Lehmann's bounds on two ¹Σ⁺ levels of Li₂⁴⁺ beside two charges −1 (line, R = 0.8 bohr)

Two electrons move in the continuum around fixed point charges: Li(1), Li(2), X(1) and X(2) lie on a line in that order, with spacing R, where R = 0.8. In atomic units Ĥ = h₁ + h₂ + 1/r₁₂, with h = −∇²/2 − 3/r_Li(1) − 3/r_Li(2) + 1/r_X(1) + 1/r_X(2). Energies omit the Coulomb energy among the centres, −3/0.8 + 1/0.8 + 9/0.8 − 2·3/1.6 − 3/2.4 = 3.75. The point group is C∞v, of whose rotations about the z axis only multiples of 45° are used to sort the states. In the sector ¹Σ⁺ (totally symmetric), the levels are E₀ ≤ E₁ ≤ …, with each multiplet counted once. Enclose the lowest few together.

Energy bounds are rounded outwards (lower ones and ρ down, upper ones up), and certified gaps are rounded up. The height above E₀ and its percentage come from the printed bounds.

The states of h below −0.89 are counted by the eigenvalues above 1 of its Birman–Schwinger kernel. Expanding that in 2024 Sturmians, with a bound on the rest, shows that eigenvalue number 14 is at most 0.969, so there are only 13: 5×σ + 3×π + δ. Gaussian orbitals |i⟩ approximate those, and 4×σ + 3×π + δ more, marked °, allow for correlation. Bounds on their residuals prove h ≥ Σ eᵢ|i⟩⟨i| − 0.89(1 − P), where P projects on all 25. These are the main ones used below, with their radius about the centre of |charge|, their mean inverse distance from each kind of centre (which shows where they sit) and their e:

orbital | √⟨r²⟩ | ⟨1/r_Li(1)⟩ | ⟨1/r_Li(2)⟩ | ⟨1/r_X(1)⟩ | ⟨1/r_X(2)⟩ | e
1σ | 0.752 | 2.57 | 2.05 | 0.81 | 0.48 | −7.781
2σ | 0.846 | 1.99 | 2.40 | 0.97 | 0.53 | −4.687
3σ | 1.91 | 0.96 | 0.67 | 0.49 | 0.37 | −2.101
4σ | 2.3 | 0.65 | 0.71 | 0.47 | 0.35 | −1.404
5σ | 3.7 | 0.46 | 0.37 | 0.31 | 0.25 | −0.944
6σ° | 1.5 | 1.45 | 0.90 | 0.58 | 0.41 | −0.534

Without repulsion a configuration has its bare energy, the sum of its e. A state with an electron outside P is only known to lie above −7.781 − 0.89 = −8.671, a ceiling on every bound from these orbitals. Bazley's projection restores part of the repulsion: by Cauchy–Schwarz, 1/r₁₂ is at least the operator that is (Q r₁₂ Q)⁻¹ on a set Q of configurations and 0 elsewhere, so that replacement lowers every level.

Alone in Q, a configuration is lifted by 1/⟨r₁₂⟩, which is less than its true ⟨1/r₁₂⟩, while the others stay at their bare energies. The lowest few are:

sector | configuration | bare | ⟨r₁₂⟩ | bare + 1/⟨r₁₂⟩ | ⟨1/r₁₂⟩
¹Σ⁺ | (1σ)² | −7.781 − 7.781 = −15.562 | 0.7233 | −14.18 | 1.82
¹Σ⁺ | 1σ 2σ | −7.781 − 4.687 = −12.468 | 0.6806 | −11.00 | 2.01
¹Σ⁺ | 1σ 3σ | −7.781 − 2.101 = −9.882 | 1.645 | −9.27 | 0.840
¹Σ⁺ | (2σ)² | −4.687 − 4.687 = −9.374 | 0.9408 | −8.31 | 1.53
¹Σ⁺ | 1σ 4σ | −7.781 − 1.404 = −9.185 | 1.997 | −8.68 | 0.651
¹Σ⁺ | 1σ 5σ | −7.781 − 0.944 = −8.725 | 3.298 | −8.42 | 0.425
¹Σ⁺ | 1σ 6σ° | −7.781 − 0.534 = −8.315 | 1.265 | −7.52 | 1.16

That projection supplies a ρ ≤ Eₙ. Take the lowest n Ritz functions ψ of K correlated Gaussians, with upper bounds λ and residuals r = (Ĥ − λ)ψ. If their matrix of (Ĥ − x)(Ĥ − ρ) has k negative eigenvalues, then at least k levels lie between x and ρ, so Eₙ₋ₖ > x. That is Lehmann's bound. Even with half its kinetic energy, h is certified to stay above −13.4. So with T the electrons' kinetic energy and any s > 0, Ĥ + c ≥ (T + s)/2 for c = 26.8 + s/2. Dividing the product by Ĥ + c gives a weighted bound, in which (ρ + c)μ takes the place of ‖r‖² when x is near λ, for a certified μ ≥ 2⟨r|(T + s)⁻¹|r⟩. For comparison, "one by one" estimates the gap from applying that to single functions from the top down, each taking as its ρ the better of the result for the level above and Bazley's bound on it.

¹Σ⁺ has 9·10/2 (σ⊗σ) + 6·7/2 (π⊗π) + 2·3/2 (δ⊗δ) = 69 configurations. With Q made from the lowest orbitals:

orbitals | size of Q | E₀ ≥ | E₁ ≥ | E₂ ≥
1 | 1 | −14.180 | −12.468 | −9.882
2 | 3 | −14.128 | −10.995 | −9.882
4 | 4 | −14.118 | −10.994 | −9.882
5 | 7 | −14.090 | −10.985 | −9.237
8 | 13 | −14.085 | −10.965 | −9.234
13 | 22 | −14.077 | −10.963 | −9.217
19 | 41 | −14.046 | −10.859 | −9.210
25 | 69 | −13.931 | −10.753 | −9.144

Take n = 2, ρ = −9.144, s = 5 and c = 29.3. In brackets is each Ritz value's gap to its weighted lower bound, with both rounded outwards:

K | λ₀ | λ₁ | seconds
8 | −13.717 (1.184) | −10.459 (3.383) | 0.5
16 | −13.816 (0.319) | −10.562 (1.311) | 1
32 | −13.838 (0.075) | −10.600 (0.374) | 2.1
64 | −13.8447 (0.0095) | −10.611 (0.045) | 5.4
128 | −13.8455 (0.0011) | −10.6128 (0.0061) | 17
256 | −13.84560 (0.00015) | −10.61301 (0.00087) | 59

At K = 256, the certified gaps compare with the estimates from the matrix's diagonal alone:

level | ‖r‖²/(ρ − λ) | unweighted gap | μ(ρ + c)/(ρ − λ) | weighted gap | one by one
E₀ | 0.920/4.70160 ≈ 0.20 | 0.20 | 3.29×10⁻⁵·20.156/4.70160 ≈ 0.00014 | 0.00015 | 0.00019
E₁ | 0.942/1.46901 ≈ 0.64 | 0.65 | 6.32×10⁻⁵·20.156/1.46901 ≈ 0.00087 | 0.00087 | 0.00087

level | leading configurations (uncertified) | best enclosure | height above E₀
E₀ | (1σ)² 98% | [−13.84575, −13.84560] | —
E₁ | 1σ 2σ 97% | [−10.61388, −10.61301] | [3.23172, 3.23274] (±0.016%)